Model of an ion on sidebands of two modes: lowest level of a sector

A doublet (σz = ±1, σ₊ = σ₋† = |↑⟩⟨↓|) couples to untruncated oscillators a and b. In units of a's quantum,
H = a†a + 1.25b†b + 0.25σz + 0.3(a²σ₊ + a†²σ₋) + 0.6(b†σ₊ + bσ₋).
Enclose the lowest energy E among the states that H connects to |1,0,↓⟩ (one quantum in a, none in b).

Bounds are rounded outwards (lower ones down, upper ones up). Gaps, misses and percentage errors come from the printed numbers.

a²σ₊ annihilates |1,0,↓⟩, and b†σ₊ and a†²σ₋ alternately generate |1,0,↓⟩, |1,1,↑⟩, |3,1,↓⟩, |3,2,↑⟩, |5,2,↓⟩, …. In this chain d(n) = ⟨n|H|n⟩ and β(n) = ⟨n−1|H|n⟩², counting sites from 0.
|2j+1,j,↓⟩: d(2j) = (2j+1) + 1.25j − 0.25 = 3.25j + 0.75, β(2j) = 0.09(2j+1)(2j).
|2j+1,j+1,↑⟩: d(2j+1) = (2j+1) + 1.25(j+1) + 0.25 = 3.25j + 2.5, β(2j+1) = 0.36(j+1).
Thus d = 0.75, 2.5, 4, 5.75, 7.25, 9, 10.5, 12.25, … and β = 0, 0.36, 0.54, 0.72, 1.8, 1.08, 3.78, 1.44, ….

For any weight q > 0, a link can lower the energy by at most qψ(n)² + (β/q)ψ(n−1)², by a completed square. So H ≥ diag R, with R(n) = d(n) − q(n) − β(n+1)/q(n+1) and q(0) = 0. The weights q(2j) = 2j+1 and q(2j+1) = 1.6(j+1) give, for n ≥ 1,
R(2j) = 3.25j + 0.75 − (2j+1) − 0.225 = 1.25j − 0.475,
R(2j+1) = 3.25j + 2.5 − 1.6(j+1) − 0.09(2j+2) = 1.47j + 0.72.
So R = 0.525, 0.72, 0.775, 2.19, 2.025, … and E ≥ R(0) = 0.525.

Now keep sites 0 to 3 exact. For the tail, q(2j) = 2j+1 and q(2j+1) = 2(j+1) give, for n ≥ 1,
R(2j) = 3.25j + 0.75 − (2j+1) − 0.18 = 1.25j − 0.43,
R(2j+1) = 3.25j + 2.5 − 2(j+1) − 0.09(2j+2) = 1.07j + 0.32.
Beyond site 3, R(n) ≥ R(4) = 2.07 ≥ x = 0.5485, so there the pivots of H − x, eliminated inwards by p(n) = d(n) − x − β(n+1)/p(n+1), are at least q(n). From q(4) = 5, rounding down:
p(3): 5.2015 − 1.8/5 → 4.8415
p(2): 3.4515 − 0.72/4.8415 → 3.3027
p(1): 1.9515 − 0.54/3.3027 → 1.7879
p(0): 0.2015 − 0.36/1.7879 → 0.0001
All are positive, so E ≥ 0.5485. The state ψ = (200, −67, 15, −2) has Σψ² = 44718 and Σdψ² = 30000 + 11222.5 + 900 + 23 = 42145.5, and the links subtract 2(13400√0.36 + 1005√0.54 + 30√0.72) ≥ 17607.9, so ⟨H⟩ ≤ (42145.5 − 17607.9)/44718 ≤ 0.5488.

The coupling lowers the level by S = d(0) − E ≈ 0.201. Each row is a separate certificate, whose pivots keep more digits than the worked ones.
last site kept | lower (pivots) | upper (chain cut there) | gap/S | time
1 | 0.546 | 0.565 | 0.095 | 3 ms
2 | 0.54848 | 0.54935 | 0.0043 | 3 ms
3 | 0.548641 | 0.548693 | 2.6e-4 | 3 ms
4 | 0.5486538 | 0.5486550 | 6.0e-6 | 3 ms
5 | 0.548654095 | 0.548654150 | 2.7e-7 | 3 ms

The bound 0.525 misses by 12% of S, of which 89% is ⟨R⟩ − R(0) and 11% the dropped squares. Uncertified, ⟨a†a⟩ ≈ 1.01, ⟨b†b⟩ ≈ 0.106 and ⟨σz⟩ ≈ −0.798.

Second-order perturbation theory about site 0 gives 0.75 − 0.36/1.75 ≈ 0.54429, which is too low by 2.2% of S. Fourth order adds (0.36/1.75²)(0.36/1.75 − 0.54/3.25) ≈ 0.00465, and the sum, 0.54894, is too high by 0.14% of S.

With the couplings scaled by λ, new round weights, and the miss and S taken from each row's upper bound:
λ | bound from the least R | E | its miss/S
0.25 | 0.73500 | [0.73716, 0.73717] | 17%
0.5 | 0.69375 | [0.69885, 0.69886] | 10%
1.5 | 0.2950 | [0.3075, 0.3076] | 2.8%
2 | −0.150 | [−0.016, −0.015] | 18%
3 | −1.275 | [−0.904, −0.903] | 23%